Rotational levels of ²⁰⁹Bi¹²⁷I up to J = 80

For the ³Σ⁻ state of ²⁰⁹Bi¹²⁷I, with electron spin ignored, let ρ = r/(2.812 Å) > 0 be the scaled bond length and z = 1 − 1/ρ. At rotational quantum number J, in cm⁻¹,

H_J = 0.027(−d²/dρ² + J(J + 1)/ρ²) + V, V = 271600z² − 407000z³ − 274000z⁴ − 592000z⁵ + 27000000z⁶.

The constant B = 0.027 belongs to the reduced mass 78.957 u. V was fitted to CCSD(T)/def2-TZVPP energies from 2.57 to 3.13 Å (rms error 0.8 cm⁻¹ about its unrounded minimum) and made to keep a single well outside that range; the rounded numbers define H_J.

Bound the lowest eigenvalue E(J) for J ≤ 80, and the rotational constant B₀ = 0.027⟨1/ρ²⟩ of the J = 0 state. All claims are about this model, not about experiment.

Bounds, including the coefficients of linear ones, the range of B₀'s percentage change and any figure marked "at least", are rounded outwards (lower ones down, upper ones up). Gaps and percentages come from the printed numbers.

By Sturm's theorem V ≥ 214460(z − 0.00015)² − 0.03 for all z < 1. The right side is Kratzer's potential, 214460/ρ² − 428855.7/ρ + 214395.6. Its 1/ρ² term joins the centrifugal one, leaving a Coulomb problem at any J. With g = 214460/0.027 = 7942962.96 and n = ½ + √(g + (J + ½)²),

E(J) ≥ 214460·0.99985²·(1 − g/n²) − 0.03.

At J = 0, n = 2818.826314 and E ≥ 76.0; at J = 80, n = 2819.975698 and E ≥ 250.7. The curve 215000(z − 0.0004)² − 1, also under V and with its own g = 7962962.96, gives a lower bound β on the next level when n is raised by 1.

Trial functions ρ^p exp(−bρ) have rational moments. For J = 0 take p = 3172.1 and b = 3170, so that (6344.2 − k)⟨zᵏ⁺¹⟩ = (4.2 − 2k)⟨zᵏ⟩ + k⟨zᵏ⁻¹⟩ and ⟨z⟩ = 0.000662, ⟨z²⟩ = 0.000157879, ⟨z³⟩ = 2.14×10⁻⁷, ⟨z⁴⟩ = 7.46×10⁻⁸, ⟨z⁵⟩ = 9.01×10⁻¹¹ and ⟨z⁶⟩ = 5.88×10⁻¹¹. The kinetic energy is 0.027·3170²/6343.2 = 42.7734 and ⟨V⟩ = 42.8799 − 0.0870 − 0.0204 − 0.0001 + 0.0016. The sum ε, rounded up below, is an upper bound, and with the variance σ² Temple's lower bound is ε − σ²/(β − ε).

J | Kratzer's bound | p | b | ε | σ² | β | Temple's bound
0 | 76.0 | 3172.1 | 3170 | 85.548 | 3.91 | 227.2 | 85.519
20 | 87.3 | 3169.26 | 3167 | 96.874 | 3.92 | 238.5 | 96.845
40 | 120.2 | 3167.64 | 3165 | 129.768 | 3.93 | 271.3 | 129.739
60 | 174.7 | 3167.3 | 3164 | 184.215 | 3.93 | 325.7 | 184.186
80 | 250.7 | 3164.2 | 3160 | 260.188 | 3.95 | 401.6 | 260.159

At J = 80 the gap between the bounds, relative to the rotational energy 174.6, is 5.4% with Kratzer's curve (200 ms) and 0.017% with Temple's (60 ms, given β). Mixing in the powers ρ^(p−2) to ρ^(p+2) gives [260.179622, 260.179630], or 4.6×10⁻⁶% (3 ms, given β, p and b), and with ρ^(p−4) to ρ^(p+4) the gap is 5.7×10⁻⁷% (5 ms). Those nine functions give 85.539665 ≤ E(0) ≤ 85.539666, 96.865767 ≤ E(20) ≤ 96.865768, 129.760016 ≤ E(40) ≤ 129.760017, 184.206665 ≤ E(60) ≤ 184.206666 and 260.179628 ≤ E(80) ≤ 260.179629.

H_J is linear in λ = J(J + 1), so E is a minimum of linear functions and concave in λ. It lies above the chord from λ = 0 to 6480, and below the line given by the J = 0 trial function, whose ⟨1/ρ²⟩ is 6340²/(6344.2·6343.2). For all 81 values of J at once,

85.539 + 0.0269506λ ≤ E(J) ≤ 85.548 + 0.0269686λ.

At J = 40 (λ = 1640) this reads 129.737984 ≤ E ≤ 129.776504. The chord loses 0.022 there, against 9.6 for Kratzer's curve.

B₀ is the slope at λ = 0, so it lies between the slopes of the chords on either side. The operator is just as well defined for the unphysical λ = ±¼. Thirteen functions give E ≥ 85.53292388808 at λ = −¼, E ≤ 85.53966589772 at 0 and E ≥ 85.54640790700 at ¼, so 0.0269680371 ≤ B₀ ≤ 0.0269680386. Zero-point motion thus changes the rotational constant of ²⁰⁹Bi¹²⁷I by −0.1184% to −0.1183%. Dunham's first-order estimate, with ω = 2√(0.027·271600) and a₁ = −407000/271600 − 2, is B + 3B²(1 + a₁)/ω = 0.0269680952, too high by at least 5.6×10⁻⁸.

Concavity also makes the rigid rotor E(0) + B₀λ an upper bound. Its certified excess, beside the usual centrifugal estimate (0.027²/271600)λ², is:

J | excess | estimate
20 | [0.0004725, 0.0004753] | 0.00047347
40 | [0.0072288, 0.0072334] | 0.00721914
60 | [0.0360147, 0.0360223] | 0.0359551
80 | [0.112916, 0.112929] | 0.112706

At J = 80 the estimate is too low by at least 0.00020.

Gaps and ratios use the printed bounds unless stated. Intermediate decimals and uncertified values are each rounded from full precision.